Second-order perturbation theory made rigorous: a lower bound on the ⁵S° energy of Ar¹⁴⁺

In Ar¹⁴⁺, N = 4 electrons move around a fixed nucleus of charge Z = 18. In atomic units their nonrelativistic Hamiltonian is H = Σ h_i + Σ 1/r_ij, with h = −½∇² − Z/r and the second sum over the 6 pairs. We bound E, the lowest energy with total spin S = 2, orbital angular momentum L = 0 and odd parity, in the continuum and not just in a basis set. H conserves those and the z components of S and L, so we fix them all. States and levels of H always mean those of this sector. Working is shown rounded, but the final bounds have been verified in interval arithmetic from the exact integrals. Bounds on E are rounded outwards, and the windows between them come from the printed numbers. Some other working uses unrounded values, so its last digits may not match, and a number printed as zero may only be small.

Shells and pairs
The levels of h are −Z²/2n², which is −162 for the K shell (1s) and −40.5 for the L shell (2s and 2p). Call everything orthogonal to them external, or X. There h ≥ −Z²/18 = −18.00. All the spins are parallel, so the K shell holds at most one electron. The lowest occupation of the shells is KL³, with a one-electron energy of −(7/8)Z² = −283.5. Its only ⁵S° term comes from the configuration 1s 2p³. Call it Φ. Here are the hydrogenic pair states ψ, with the mean number of pairs that Φ has in each. The last column is the squared norm of the part of ψ/r₁₂ in which both electrons are external.
pair | number | ⟨r₁₂⟩ | ⟨1/r₁₂⟩ | both external
1s2s ³S | 0 | 0.3479 | 3.383 | –
1s2p ³P° | 3 | 0.2990 | 4.063 | 1.42
2s2p ³P° | 0 | 0.4948 | 2.391 | –
2p² ³P | 3 | 0.4010 | 2.953 | 1.17

The upper bound
Summed over the pairs, the repulsion is 3·4.063 + 3·2.953 = 21.05, so the hydrogenic state has the energy −262.45. With Z − q in place of Z in its orbitals, it has −(7/8)(Z² − q²) + 1.169(Z − q). That is least at q = 0.668, and gives E ≤ −262.84. Hydrogenic orbitals with the separate charges 17.9 for 1s and 16.6 for 2p give E ≤ −263.18.

Floors under the other states
Bazley's inequality says that 1/r₁₂ ≥ Π(Π r₁₂ Π)⁻¹Π for any projector Π on pair states. For each pair we may choose Π according to where the other electrons are, since that commutes with everything that acts on the pair. Take Π to project on the KL or LL pair states, whichever makes the number of K electrons 1, and Π = 0 if neither does. The resulting Hamiltonian conserves the occupation of the shells. With one K electron, each pair within the K and L shells keeps a repulsion of 1/⟨r₁₂⟩. All other pairs keep nothing.

In KL²X, the K and L electrons must have spin 3/2. Of such terms, 1s 2s 2p ⁴P° keeps the least repulsion, 2.875 + 3.345 + 2.021 = 8.24. In the same way, each other occupation that occurs in the sector has a floor under its energy.
occupation | one-electron energy ≥ | lowest term | repulsion kept | floor
KL²X | −261.00 | 1s 2s 2p ⁴P° | 8.24 | −252.76
KLX² | −238.50 | 1s 2s ³S | 2.87 | −235.63
L⁴ | −162.00 | – | 0 | −162.00
L³X | −139.50 | – | 0 | −139.50
L²X² | −117.00 | – | 0 | −117.00
Of the remaining occupations that symmetry doesn't rule out, KX³ has the lowest floor, −216.00.
Φ itself keeps a repulsion of 17.52, for an energy of −265.98. So far, then, E ≥ −265.99.

Treating Φ exactly
We needn't give up any repulsion in Φ. Let μ = ⟨Φ|H|Φ⟩ = −262.45, and let R = (H − μ)Φ be the residual. Divide the states orthogonal to Φ into parts, such that H is at least the operator that equals μ + g_c on part c, and let w_c be the squared norm of R in that part. For a state aΦ + Σ χ_c, completing the square in each χ_c gives
⟨H − μ + x⟩ ≥ x|a|² + Σ [2 Re(a⟨χ_c|R⟩) + (x + g_c)|χ_c|²] ≥ [x − Σ w_c/(x + g_c)]|a|².
So E ≥ μ − x whenever every x + g_c is positive and x ≥ Σ w_c/(x + g_c). This is the Feshbach–Schur, or Löwdin, bound. Each gap g_c is a floor less μ.

Since Φ is an eigenstate of Σ h_i, R is just the part of (Σ 1/r_ij)Φ that is orthogonal to Φ. Its weight in KL²X can be estimated from the spherical mean Y(r) of the potential that an outer electron feels from the others. The external part of Y times its orbital has a squared norm of ⟨Y²⟩ less the part within K and L, which is 131.2 − 119.0 = 12.2 for 2p. That adds up to 36.7 over the outer electrons, and with exchange and the other moves it is 25.3. Its whole squared norm is the variance σ² = 36.1, and the lowest gap is g = 9.69. Temple's inequality would give x = σ²/g = 3.73. Our inequality with a single part needs x(x + 9.69) = 36.1, or x = 2.87. But not all of R lies at the lowest floor. With one part for each occupation, x = 2.29:
part | weight w | gap g | w/(x + g)
KL²X | 25.3 | 9.69 | 2.11
KLX² | 3.51 | 26.83 | 0.12
L⁴ | 1.34 | 100.5 | 0.01
L³X | 1.71 | 123.0 | 0.01
L²X² | 4.26 | 145.5 | 0.03

Step 1
We can divide a part further by the hydrogenic shell n of its external electrons, counting the continuum as n = ∞. Beyond shell n, each has h ≥ −Z²/2(n + 1)². At each step we try separating the next shell wherever we can, as far as n = 4 for one external electron and n = 3 for two.

The Hamiltonian H′ behind the floors discards D = H − H′ ≥ 0, whose mean in Φ is Δ = 21.05 − 17.52 = 3.53. With P = |Φ⟩⟨Φ|, our bound amounts to dropping (1 − P)D(1 − P). If we drop (1 − τP)D(1 − τP) instead, R is multiplied by τ, and Φ loses (1 − τ)²Δ. Writing s = Σ w_c/(x + g_c), the condition becomes x ≥ (1 − τ)²Δ + τ²s, which at the best τ is x ≥ sΔ/(s + Δ).

try | x falls by
separate n = 3 in KL²X | 0.47
separate n = 3 in KLX² | 0.03
separate n = 3 in L³X | 0.00
separate n = 3 in L²X² | 0.00
use the discarded repulsion | 0.84
So we use the discarded repulsion. Then x = 1.45, with s = 2.45.

Step 2
try | x falls by
separate n = 3 in KL²X | 0.22
separate n = 3 in KLX² | 0.01
separate n = 3 in L³X | 0.00
separate n = 3 in L²X² | 0.00
So we separate n = 3 in KL²X. Then x = 1.23, with:
part | weight w | gap g | w/(x + g)
KL²X with n = 3 for X | 9.48 | 9.69 | 0.87
KL²X with n ≥ 4 for X | 15.8 | 17.57 | 0.84

Step 3
The floors don't need any repulsion in Φ. So where Π would put a pair's electron back in the L shell to make KL³, we can instead project on pairs with that electron in shell n = 3. The largest eigenvalue of r₁₂ is under 13.62/Z with a K partner and 16.81/Z with an L partner, so that shell's floor in KL²X rises by 18(1/13.62 + 2/16.81) = 3.46. But Φ then keeps no repulsion, so Δ grows to 21.05.

try | x falls by
separate n = 4 in KL²X | 0.05
separate n = 3 in KLX² | 0.01
separate n = 3 in L³X | 0.00
separate n = 3 in L²X² | 0.00
let the n = 3 electron of KL²X feel the repulsion | −0.30
So we separate n = 4 in KL²X. Then x = 1.18, with:
part | weight w | gap g | w/(x + g)
KL²X with n = 4 for X | 2.61 | 17.57 | 0.14
KL²X with n ≥ 5 for X | 13.2 | 21.21 | 0.59

Step 4
try | x falls by
separate n = 3 in KLX² | 0.01
separate n = 3 in L³X | 0.00
separate n = 3 in L²X² | 0.00
let the n = 3 electron of KL²X feel the repulsion | −0.26
We keep a try only if it lowers x by at least 0.02, before rounding. Here none does, so we stop.

The proof
Take x = 1.19. The lowest gap of any state is 9.69, so every x + g_c is positive, and Σ w_c/(x + g_c) = 9.4825/10.882 + 2.6060/18.757 + 13.210/22.402 + 3.5063/28.016 + 1.3422/101.64 + 1.7055/124.14 + 4.2592/146.64 = 1.781. With Δ = 3.534, that makes sΔ/(s + Δ) = 1.184 ≤ x. So E ≥ μ − 1.19, with μ ≥ −262.46.

Result
−263.65 ≤ E ≤ −263.18. The window of 0.47 is 2.2% of the hydrogenic state's repulsion, where Bazley's inequality alone left 2.81. For comparison, the hydrogenic 1s 2s 2p² ⁵P has a repulsion of 1.069Z, so with q = 0.611 its energy is at most −264.58. That proves that the lowest ⁵S° state lies at least 0.93 above the lowest ⁵P state.